Boundary terms in a cluster bound for the spinless t–V model on the square lattice of columnar dimers at n = 1/3

Spinless fermions move on an infinite two-dimensional lattice with sites A and B in each cell. Each cell's bonds, with the far end's cell offset in brackets, are of three types:
  α (dimers): A–B, with t = 1, V = 1.5
  β (between dimers): B–A(1,0), with t = 0.8, V = 1.2
  γ (between dimers): A–A(0,1), B–B(0,1), with t = 0.8, V = 1.2
Each site has four bonds.

  H = Σ_bonds [−t T_ij + V n_i n_j],

with T_ij = c†_i c_j + h.c. and n_i = c†_i c_i. There are n = 1/3 fermions per site, or 2/3 per cell, and e is the ground-state energy per site.

Take the cluster A00 B00 A01 B01 A02 B02 A10 A11 A12, with sites numbered 1 to 9 in that order. Sites are named by position, so B10 is site B of cell (1,0). Which equalities between the means of equivalent operators raise its lower bound on e most, once the weights of H's own terms are optimized?

Bounds are rounded outwards (lower ones down, upper ones up). Gaps and percentages come from the printed numbers.

Averaging a ground state over the lattice's symmetries keeps its energy and gives equivalent terms equal means. All sites are equivalent. So if a cluster operator h has the same total coefficient, for each type of term, as one cell of H − μ Σ n_i, then 2e − (2/3)μ = ⟨h⟩, which is at least the lowest level λ of h over all sectors of particle number. Each bound has its own best μ, and a cluster's means refer to a mixture of the lowest states of h with the right density. The cluster has the bonds α 12 34 56, β 27 48 69, γ 13 24 35 46 78 89. Equal weights give
  h = −(1/3)(T_12 + T_34 + T_56) − (4/15)(T_13 + T_24 + T_27 + T_35 + T_46 + T_48 + T_69 + T_78 + T_89) + 0.5(n_1 n_2 + n_3 n_4 + n_5 n_6) + 0.4(n_1 n_3 + n_2 n_4 + n_2 n_7 + n_3 n_5 + n_4 n_6 + n_4 n_8 + n_6 n_9 + n_7 n_8 + n_8 n_9) − μ[(2/9)(n_1 + n_2 + n_3 + n_4 + n_5 + n_6 + n_7 + n_8 + n_9)],
and e ≥ −0.7063 at μ ≈ 0.00. The largest sector has 126 states. Some of the means that should agree are (uncertified)
  T_12 0.632, T_34 0.301;
  T_27 0.457, T_48 0.241;
  T_13 0.497, T_24 0.276, T_78 0.592;
  n_1 0.370, n_2 0.369, n_3 0.318, n_4 0.153, n_7 0.316, n_8 0.418.
The optimized weights, at μ = 0.07, round to
  h = −0.4(T_12 + T_56)/2 − 0.6 T_34 − 0.29(T_27 + T_69)/2 − 0.51 T_48 − 0.34(T_13 + T_35)/2 − 1.12(T_24 + T_46)/2 − 0.14(T_78 + T_89)/2 + 0.54(n_1 n_2 + n_5 n_6)/2 + 0.96 n_3 n_4 + 0.38(n_2 n_7 + n_6 n_9)/2 + 0.82 n_4 n_8 + 0.43(n_1 n_3 + n_3 n_5)/2 + 1.75(n_2 n_4 + n_4 n_6)/2 + 0.22(n_7 n_8 + n_8 n_9)/2 + 0.1(n_1 + n_5)/2 − 0.14(n_2 + n_6)/2 − 0.09 n_3 + 0.01 n_4 + 0.06(n_7 + n_9)/2 − 0.08 n_8.
With 0, 1, 2, … fermions the lowest levels are about 0.00, −1.19, −1.292, −1.299, −1.17, −1.01, −0.45, 0.20, 0.97, 4.96. The proved minimum gives e ≥ [−1.2991 + 0.07 × 2/3]/2 ≥ −0.6263. A separate certificate, not shown, has less rounded coefficients, and its own minimum over all particle numbers gives −0.6262.

Upper bounds come from trial states. Uncorrelated sites, filled at random, have energy 17/60. A Hartree–Fock state in a tripled cell (densities that differ by up to 0.28 on equivalent sites) gives e ≤ −0.4522. Separate strips holding 7/8 of the bonds, in matrix-product states of bond dimension 50, give e ≤ −0.4362. A gap is the distance from a lower bound to −0.4522, relative to the energy 17/60 + 0.4522 ≈ 0.7355 gained over the uncorrelated sites.

If operators F and G are equivalent in the lattice, a multiple of F − G may be added to h, and the best one forces ⟨F⟩ = ⟨G⟩. Below, operators are averaged over the permutations generated by (1 5)(2 6)(7 9). For the five types of operator whose means disagree most, among simple ones on up to three orbitals, imposing just the most violated relation gives
  T_28 − T_47, with mean 0.148: e ≥ −0.6172;
  T_23 − T_14, with mean 0.137: e ≥ −0.6183;
  T_17 − T_38, with mean 0.095: e ≥ −0.6206;
  T_79 − T_26, with mean 0.094: e ≥ −0.6226;
  n_4 T_17 − n_2 T_38, with mean 0.083: e ≥ −0.6178.
Each step below makes such trials and keeps the best, reoptimizing all coefficients. An arrow is a translation, and ~ another symmetry.
step | F | G | their sites | ⟨F⟩, ⟨G⟩ before | both after | lower bound | its rise as a share of the starting gap
1 | T_28 | T_47 | B00 A11 ~ B01 A10 | 0.291, 0.143 | 0.205 | −0.6172 | 5.2%
2 | T_23 | T_14 | B00 A01 ~ A00 B01 | 0.340, 0.092 | 0.200 | −0.6023 | 8.6%
3 | n_7 T_18 | n_8 T_37 | A10 A00 A11 ~ A11 A01 A10 | −0.034, −0.069 | −0.052 | −0.6017 | 0.3%
4 | n_2 n_3 n_6 | n_1 n_4 n_5 | B00 A01 B02 ~ A00 B01 A02 | 0.061, 0.043 | 0.050 | −0.6013 | 0.2%
5 | n_7 T_68 | n_2 T_49 | A10 B02 A11 ~ B00 B01 A12 | 0.100, 0.083 | 0.088 | −0.6007 | 0.3%
6 | n_7 T_24 | n_8 T_24 | A10 B00 B01 ~ A11 B00 B01 | 0.089, 0.074 | 0.080 | −0.5999 | 0.5%
7 | n_3 T_27 | n_1 T_48 | A01 B00 A10 ~ A00 B01 A11 | 0.196, 0.182 | 0.187 | −0.5994 | 0.3%
8 | n_2 T_46 | n_1 T_35 | B00 B01 B02 ~ A00 A01 A02 | 0.111, 0.097 | 0.108 | −0.5992 | 0.1%
9 | n_2 T_78 | n_4 T_78 | B00 A10 A11 ~ B01 A10 A11 | 0.085, 0.074 | 0.077 | −0.5988 | 0.2%
10 | T_38 | T_17 | A01 A11 → A00 A10 | 0.132, 0.106 | 0.110 | −0.5986 | 0.1%
11 | n_7 T_26 | n_2 T_79 | A10 B00 B02 ~ B00 A10 A12 | 0.047, 0.024 | 0.038 | −0.5984 | 0.1%
12 | n_3 T_12 | n_2 T_34 | A01 A00 B00 ~ B00 A01 B01 | 0.111, 0.102 | 0.105 | −0.5980 | 0.2%
13 | n_8 T_12 | n_7 T_34 | A11 A00 B00 ~ A10 A01 B01 | 0.197, 0.186 | 0.186 | −0.5978 | 0.1%
14 | n_3 T_26 | n_4 T_15 | A01 B00 B02 ~ B01 A00 A02 | −0.005, −0.031 | −0.021 | −0.5973 | 0.3%
15 | n_2 n_3 n_8 | n_1 n_4 n_7 | B00 A01 A11 ~ A00 B01 A10 | 0.051, 0.041 | 0.043 | −0.5972 | 0.1%

Optimizing the weights of H's terms imposes 13 relations and gives −0.6262. Whole families add to that:
family | more relations | lower bound | share of that gap closed
+ n_k T_ij | 56 | −0.5943 | 18%
+ T_ij | 6 | −0.6017 | 14%
+ n_k n_i n_j | 20 | −0.6081 | 10%
+ n_i n_j | 6 | −0.6209 | 3.0%
+ the families on up to two orbitals together | 12 | −0.5994 | 15%
+ the families on up to three orbitals together | 88 | −0.5919 | 20%
The single families' largest mismatches at the optimized weights are n_4 T_17 −0.003 against n_2 T_38 −0.086; T_28 0.291 against T_47 0.143; n_4 n_7 n_9 0.050 against n_2 n_6 n_8 0.031; n_4 n_7 0.125 against n_2 n_8 0.108.
The last row took 5 s from a warm start, and the 15 chosen relations reach 85% of its gain over their starting point.

The gap 0.1397 of the best bound splits among the terms of H by the difference of their uncertified means:
term | coefficient per site | mean in the bound | in the best trial state | part of the gap
T_ij on α bonds | −0.5 | 0.4512 | 0.4403 | 0.005
n_i n_j on α bonds | 0.75 | 0.0389 | 0.0529 | 0.011
T_ij on β bonds | −0.4 | 0.4354 | 0.3154 | 0.048
n_i n_j on β bonds | 0.6 | 0.0437 | 0.0765 | 0.020
T_ij on γ bonds | −0.8 | 0.3880 | 0.3478 | 0.032
n_i n_j on γ bonds | 1.2 | 0.0524 | 0.0723 | 0.024

Result: −0.5919 ≤ e ≤ −0.4522, a gap of 19%. The lower bound comes from adding the families on up to three orbitals together, by a separate certificate that is not shown.